Diamagnetism and the Landau bound combined

A particle in the plane has H = Π² + V, where Π = p − A and ħ = 2m = 1. The field curl A is B = 8r², and V = 3r² − 1/(2r). Enclose its lowest energy E₀ over all angular momenta.

Bounds are rounded outwards (lower ones down, upper ones up). Gaps and percentages come from the rounded numbers as printed.

As [Π₁, Π₂] = iB, Π² − B is a square. By the diamagnetic inequality also Π² ≥ div W − W² for any radial field W, with div W = W′ + W/r. Mixing them in shares θ and 1 − θ gives H ≥ U = V + θB + (1 − θ)(div W − W²).

θ = 0 with W = 3r/2 + 1/2 has
  U = 3r² − 1/(2r) + (−9r²/4 − 3r/2 + 11/4 + 1/(2r)) = 3r²/4 − 3r/2 + 11/4
  U − 2 = 3r²/4 − 3r/2 + 3/4 = (3/4)(r − 1)² ≥ 0
so E₀ ≥ 2.

θ = 1/4 with W = 2r + 2/3 has
  U = 3r² − 1/(2r) + (1/4)·8r² + (3/4)(−4r² − 8r/3 + 32/9 + 2/(3r)) = 2r² − 2r + 8/3
  U − 13/6 = 2r² − 2r + 1/2 = 2(r − 1/2)² ≥ 0
so E₀ ≥ 13/6 > 2.16.

Upper bound. Take A azimuthal, of size 2r³. Radial states see the potential 4r⁶ + 3r² − 1/(2r). The state ψ = e^(−a²r²/2) has ⟨rⁿ⁺²⟩/⟨rⁿ⟩ = (n + 2)/(2a²) and ⟨r⟩ = √π/(2a), and kinetic energy a². So ⟨H⟩ = a² + 24/a⁶ + 3/a² − √π·a/2, which has a minimum near a = 1.86, and a = 9/5 gives E₀ ≤ 81/25 + 125000/177147 + 25/27 − 9√π/10 < 3.28.

So 2.16 ≤ E₀ ≤ 3.28, a gap of 28% of ⟨Π²⟩ (3.95). Numerically (uncertified) E₀ ≈ 3.199. On the same scale the lower bounds 2.00 and 2.16 miss it by 30% and 26%, and the upper by 2.1%.